Sums of squares for a spin-½ chain with XXZ, YY and X terms

Each site n ∈ ℤ has a spin ½, with Pauli matrices Xₙ, Yₙ, Zₙ, and

H = Σₙ [−XₙXₙ₊₁Zₙ₊₂ + YₙYₙ₊₁ + Xₙ].

Bound the ground-state energy per site, e, by writing H as a constant plus squares.

Bounds are rounded outwards (lower ones down, upper ones up). Gaps come from the printed numbers.

Term by term, e ≥ −3. Anticommuting terms do better: (−X₁X₂Z₃ + Y₃Y₄ + X₃)² = 3, so e ≥ −√3 ≥ −1.733.

A square A†A has a nonnegative mean, and a Pauli string's lies in [−1, 1]. Write ≃ for equality once summed over translates.
A = 6 − 3X₁ + 2X₃ + 6X₂Z₃ + 8Y₃Y₄ − 6iY₃Z₄ has A†A = 185 − 36X₁ + 24X₃ + 96X₄ + 72X₂Z₃ + 96Y₃Y₄ + 24Z₃Z₄ − 12X₁X₃ − 36X₁X₂Z₃ − 72X₂X₃Z₄ − 48X₁Y₃Y₄ ≃ 185 + 84X₁ + 72X₁Z₂ + 96Y₁Y₂ + 24Z₁Z₂ − 12X₁X₃ − 108X₁X₂Z₃ − 48X₁Y₃Y₄.
B = 10 + 4X₃ − X₂Z₃ − 2Z₂Z₃ + 7Y₃Y₄ − X₁X₃ − 6X₁X₂Z₃ has B†B = 207 + 4X₁ + 80X₃ − 20X₂Z₃ − 40Z₂Z₃ + 140Y₃Y₄ − 20X₁X₃ − 120X₁X₂Z₃ ≃ 207 + 84X₁ − 20X₁Z₂ + 140Y₁Y₂ − 40Z₁Z₂ − 20X₁X₃ − 120X₁X₂Z₃.
C = 12 + 7X₁ + 4X₃ − 4iX₂Y₃ − 12X₂Z₃ + 7Y₃Y₄ − 7X₁X₂Z₃ + 7iX₂X₃Y₄ has C†C = 516 + 336X₁ + 192X₃ − 256X₂Z₃ + 336Y₃Y₄ + 112X₁X₃ − 336X₁X₂Z₃ + 196X₁Y₃Y₄ ≃ 516 + 528X₁ − 256X₁Z₂ + 336Y₁Y₂ + 112X₁X₃ − 336X₁X₂Z₃ + 196X₁Y₃Y₄.
The summand of H is then ≃ 0.00385 A†A + 0.00231 B†B + 0.00091 C†C − 1.65998 + 0.00208 X₁ + 0.00196 X₁Z₂ + 0.00124 Y₁Y₂ − 0.00952 X₁X₃ − 0.00124 X₁X₂Z₃ + 0.00644 X₁Y₃Y₄, so e ≥ −1.68246, after subtracting the sizes of the leftover strings.

Matrix-product states of bond dimension χ give e ≤ −1.458 (χ = 2), −1.488 (χ = 4) and −1.493 (χ = 8 to 32). From its unrounded means, the best has ⟨A†A⟩ = 19.4, ⟨B†B⟩ = 23 and ⟨C†C⟩ = 47. With their weights these contribute 0.075 + 0.053 + 0.043 = 0.171 to its excess of about 0.189 over −1.68246, and the leftover strings the rest. The best product state found has −1.273, which puts the correlation energy at about 0.220. Gaps to −1.493 below are fractions of that.

A semidefinite program finds the best squares built from all strings, of limited length, in a window of sites, with leftover terms of H bounded by their size:

most factors | most sites spanned | window | strings | e ≥ | gap | time
1 | 1 | 4 | 13 | −2.332 | 381% | 0.01 s
1 | 1 | 12 | 37 | −2.311 | 372% | 0.02 s
2 | 2 | 4 | 40 | −1.627 | 61% | 0.02 s
2 | 2 | 10 | 112 | −1.584 | 41% | 0.3 s
2 | 3 | 6 | 100 | −1.552 | 27% | 0.2 s
3 | 3 | 4 | 112 | −1.555 | 28% | 0.1 s
3 | 3 | 6 | 208 | −1.546 | 24% | 2 s
2 | 3 | 10 | 184 | −1.531 | 17% | 2 s

So −1.531 ≤ e ≤ −1.493. The lower bound comes from the row (2, 3, 10), by a separate certificate that is not printed. The row (2, 3, 6) falls from −1.552 to −1.564 when the squares may not use XₙZₙ₊₁ anywhere, −1.563 without XₙYₙ₊₁, −1.560 without Xₙ, −1.559 without YₙZₙ₊₁, −1.556 without XₙYₙ₊₂, −1.555 without Zₙ, −1.554 without ZₙYₙ₊₁ and −1.554 without YₙYₙ₊₁. Other strings, which it uses no more than these, were not tested.

uncertified mean | best row's optimum | trial state
XₙXₙ₊₁Zₙ₊₂ | 0.429 | 0.365
YₙYₙ₊₁ | −0.615 | −0.517
Xₙ | −0.486 | −0.611
XₙZₙ₊₁ | −0.148 | −0.190
ZₙZₙ₊₁ | 0.192 | 0.303
XₙXₙ₊₂ | 0.273 | 0.400
XₙYₙ₊₂Yₙ₊₃ | 0.251 | 0.291